A lower bound from overlapping impurity models for a ring of 9 sites with bonds to first and second neighbours in the Hubbard model

The nine sites have one orbital each, and the 18 bonds are 1–2–…–9, 1–3, 1–8, 1–9, 2–4, 2–9, 3–5, 4–6, 5–7, 6–8 and 7–9. The Hamiltonian is H = −t Σ hᵢⱼ + U Σ nᵢ↑nᵢ↓, where hᵢⱼ = Σσ (c†ᵢσ cⱼσ + h.c.) hops along a bond. Here t = 1 and U = 3, so energies are in units of t.

We bound E₀, the lowest energy of this finite lattice model with five electrons, by writing H as small impurity models plus free electrons.

Bounds are rounded outwards (lower ones down, upper ones up). Gaps and their percentages come from the printed numbers.

The one-electron levels are −4, −1.879 (twice), 0.347 (twice), 1.532 (twice) and 2 (twice), so five free electrons leave an open shell, with three in the two orbitals at −1.879. The best determinant found gives −11.664 and a Lanczos vector of spin 1/2 over 3024 determinants gives E₀ ≤ −12.091. The difference, 0.427, serves as the correlation energy.

Let P be the spin-summed density matrix of free electrons at a temperature τ. For τ = 0.1, the best of seven tried for single sites, the chemical potential is −1.77 and the occupations, each rounded from its full value, are over 1.99, 1.50 (×2) and under 0.01 (×6). In P, site i is tied to just one other orbital, its bath fᵢ ∝ Σ Pᵢⱼcⱼ over j ≠ i. Since 3n↑n↓ = 1.5(n − 1)² + 1.5(n − 1), we take from H, for each site, the two-orbital piece 1.5(nᵢ − 1)² − vΣσ(c†ᵢσfᵢσ + h.c.) + a(nᵢ − 1) + b(Σσ f†ᵢσfᵢσ − 1), with fᵢ normalized. What remains has no interaction, and the lowest energies of all the parts add up to a lower bound, although the fᵢ overlap. A piece's lowest energy is taken over all electron numbers. Below, fᵢ is row i of 100P, rounded and without its smallest entries, for the first of the equivalent sites; v, a and b are tuned; and the slack is the piece's mean in the symmetry-averaged trial state less its bound.

sites | fᵢ ∝ | v | a | b | energy ≥ | slack
1, 2, 3, 4, 5, 6, 7, 8, 9 | 48c₂ + 48c₉ + 28c₃ + 28c₈ − 9c₅ − 9c₆ + 6c₄ + 6c₇ | 0.69 | 1.96 | 0.4 | −1.1233 | 0.054

The 9 pieces add up to at least −10.1097. H's one-body matrix less theirs has eigenvalues e = −4.77364, −2.78426 (twice), −2.76956 (twice), −1.58259 (twice) and −1.09678 (twice), and the remainder is Σ e(n − 1) over those orbitals, plus (U/2)(5 − 9) = −6. With 5 electrons Σ e(n − 1) is at least 3.339, so E₀ ≥ −6 + 3.339 − 10.1097 = −12.7707. The 9 pieces' slacks add up to 0.486, which is 72% of the 0.6797 between this and the upper bound.

With P unrounded, τ sets how far the baths reach. A piece can also be a bond with its baths (orthogonalized to it and each other), any one-body terms and tuned shares of U. Each bound is found and verified in about 0.03 s for sites and 0.2 s for bonds, and gaps are shares of the correlation energy.

τ | neighbours' share of Σ Pᵢⱼ², i ≠ j | E₀ ≥ from 9 sites | gap | E₀ ≥ from 18 bonds | gap
0.1 | 96% | −12.708 | 144% | −12.529 | 103%
0.2 | 96% | −12.708 | 144% | −12.529 | 103%
0.3 | 96% | −12.709 | 145% | −12.531 | 103%
0.5 | 97% | −12.750 | 154% | −12.562 | 110%
0.7 | 98% | −12.878 | 184% | −12.629 | 126%
1 | 99% | −13.099 | 236% | −12.714 | 146%
2 | 99% | −13.295 | 282% | −12.824 | 172%

At τ = 0.1, the 36 connected triples with their baths (up to six orbitals, 15 s) give E₀ ≥ −12.259, a gap of 39%. Without baths, the bounds and gaps are −13.639 (363%) for sites, −13.606 (355%) for bonds, −12.985 (209%) for triples and −12.843 (176%) for connected sets of four. At best, −12.259 ≤ E₀ ≤ −12.091. At other U, the best of those temperatures give:

U | best determinant | E₀ ≤ | τ | E₀ ≥ from sites | gap | τ | E₀ ≥ from bonds | gap
0.5 | −13.3055 | −13.3190 | 0.1 | −13.4607 | 1050% | 0.1 | −13.3998 | 599%
1 | −12.974 | −13.027 | 0.1 | −13.283 | 483% | 0.1 | −13.181 | 291%
2 | −12.315 | −12.516 | 0.1 | −12.943 | 212% | 0.1 | −12.810 | 146%
4 | −11.020 | −11.736 | 0.1 | −12.551 | 114% | 0.1 | −12.329 | 83%
8 | −8.893 | −10.786 | 0.5 | −12.258 | 78% | 0.1 | −11.916 | 60%